A moment hierarchy for spins 1/2 on a cuboctahedron with capped squares

All 18 sites have spin s = 1/2. H = Σ J Sᵢ·Sⱼ over 48 bonds:
J = 2 on the path 1–2–…–6, the path 9–10–…–13, 1–6, 1–13, 1–17, 3–9, 3–16, 5–7, 5–8, 7–12, 8–10, 10–15, 12–14, 14–18, 15–18, 16–18, 17–18
J = 1 on the path 13–14–…–17, 2–4, 2–6, 2–16, 2–17, 4–6, 4–8, 4–9, 6–7, 6–13, 7–8, 7–11, 7–13, 8–9, 8–11, 9–15, 9–16, 11–14, 11–15, 13–17, 14–17
It has 262,144 states and 48 site symmetries. Enclose its ground-state energy E₀.

Bounds are rounded outwards (lower ones down, upper ones up). Gaps and percentages come from the printed bounds.

Luttinger–Tisza. The matrix J has det(x − J) = x³(x + 4)³(x + 2)³(x − 2)²(x − 8)(x² − 2x − 16)³. Its lowest eigenvalue is −4 (3-fold), so J + μ ⪰ 0 for μ = 4. Then H + ½Σ μSᵢ² is a sum of squares, and E₀ ≥ −½Σ μ s(s+1) = −½(18×4×0.75) ≥ −27.000. With s² instead, unentangled states have ⟨H⟩ ≥ −9.000.

Or split H into solvable pieces and their symmetry images, and add up the minima. S(A) sums the spins on the sites A:
  0.5 S(1,2,6)² ≥ 0.5×(1/2)×(3/2) = 0.375 [24 images]
Pairs in several pieces get their full J: 2×1 = 2 on 1–2 (and pairs equivalent by symmetry). Subtract the squares' s(s+1) terms, 36×0.75 = 27. So E₀ ≥ 24×0.375 − 27 = −18. Luttinger–Tisza's optimum would make 0.5 S(1,2,6)² ≈ 0.00, below its minimum.

Singlets on 1–17, 2–4, 3–9, 5–6, 7–12, 8–11, 10–15, 13–14, 16–18 give E₀ ≤ −6×1.5 − 3×0.75 = −11.25.

Matrix-product states of spin 0 keeping 10, 30, 100 and 124 multiplets (2 s) certify E₀ ≤ −14.717, −15.144, −15.179 and −15.179. From below, minimize ⟨H⟩ over moments that obey ⟨O†O⟩ ≥ 0 for O in a growing span of operators, and two commutator conditions that any ground state meets. Quadratics are Sᵢ·Sⱼ, Sᵢ×Sⱼ and the symmetric traceless tensors SᵢᵃSⱼᵇ. Gaps are relative to the best trial energy, −15.179:
  the identity and the 18 spins, which is Luttinger–Tisza with the best μ (9 moments, <0.1 s): E₀ ≥ −27.000, gap 78%
  + quadratics on the 48 bonds (87 moments, 0.1 s): E₀ ≥ −16.750, gap 10%
  + quadratics on 120 pairs within distance 2 (250 moments, 0.4 s): E₀ ≥ −16.407, gap 8.1%
  + quadratics on all 153 pairs (258 moments, 0.5 s): E₀ ≥ −16.127, gap 6.2%
  + ⟨[H, Sᵢ·Sⱼ×Sₖ]⟩ = 0 (258 moments, 0.3 s): E₀ ≥ −16.084, gap 6.0%
  + ⟨[O†, [H, O]]⟩ ≥ 0 (258 moments, 1 s): E₀ ≥ −15.922, gap 4.9%
  + Sᵢ(Sⱼ·Sₖ) and Sᵢ·Sⱼ×Sₖ on connected sites (2127 moments, 9 s): E₀ ≥ −15.504, gap 2.1%
So −0.8614 ≤ E₀/18 ≤ −0.8432. Entanglement gains at least −9 + 15.179 = 6.179, and the enclosure's width, 0.325, is 5.3% of that.

The quadratics gain 10.873 in reaching −16.127. That bound falls to −16.448 (3% of the gain lost) without Sᵢ·Sⱼ, falls to −16.458 (3% of the gain lost) without Sᵢ×Sⱼ and falls to −16.185 (under 1% of the gain lost) without the tensors.

Uncertified mean ⟨Sᵢ·Sⱼ⟩ in the last relaxation (trial state in brackets), for 147 of the 153 pairs:
  distance 1: −0.259 (−0.254) on 24 pairs like 1–2, −0.129 (−0.124) on 24 pairs like 2–4
  distance 2: 0.056 (0.058) on 12 pairs like 1–3, 0.060 (0.048) on 24 pairs like 1–4, −0.035 (−0.035) on 24 pairs like 2–7, 0.182 (0.167) on 12 pairs like 2–9
  distance 3: −0.076 (−0.059) on 24 pairs like 1–8
  distance 4: 0.114 (0.081) on 3 pairs like 1–10
The pieces' gap of 19% arises as the trial state's unrounded correlations give 0.5 S(1,2,6)² ≈ 0.49 against 0.375.

With ⟨H⟩ at most the trial energy, quadratics and commutators certify that in any ground state ⟨Sᵢ·Sⱼ⟩, averaged over the 24 pairs like 2–4, is in [−0.195, −0.026], out of [−0.75, 0.25]. Likewise S(S+1) ≤ 3.2, so the total spin is at most 1.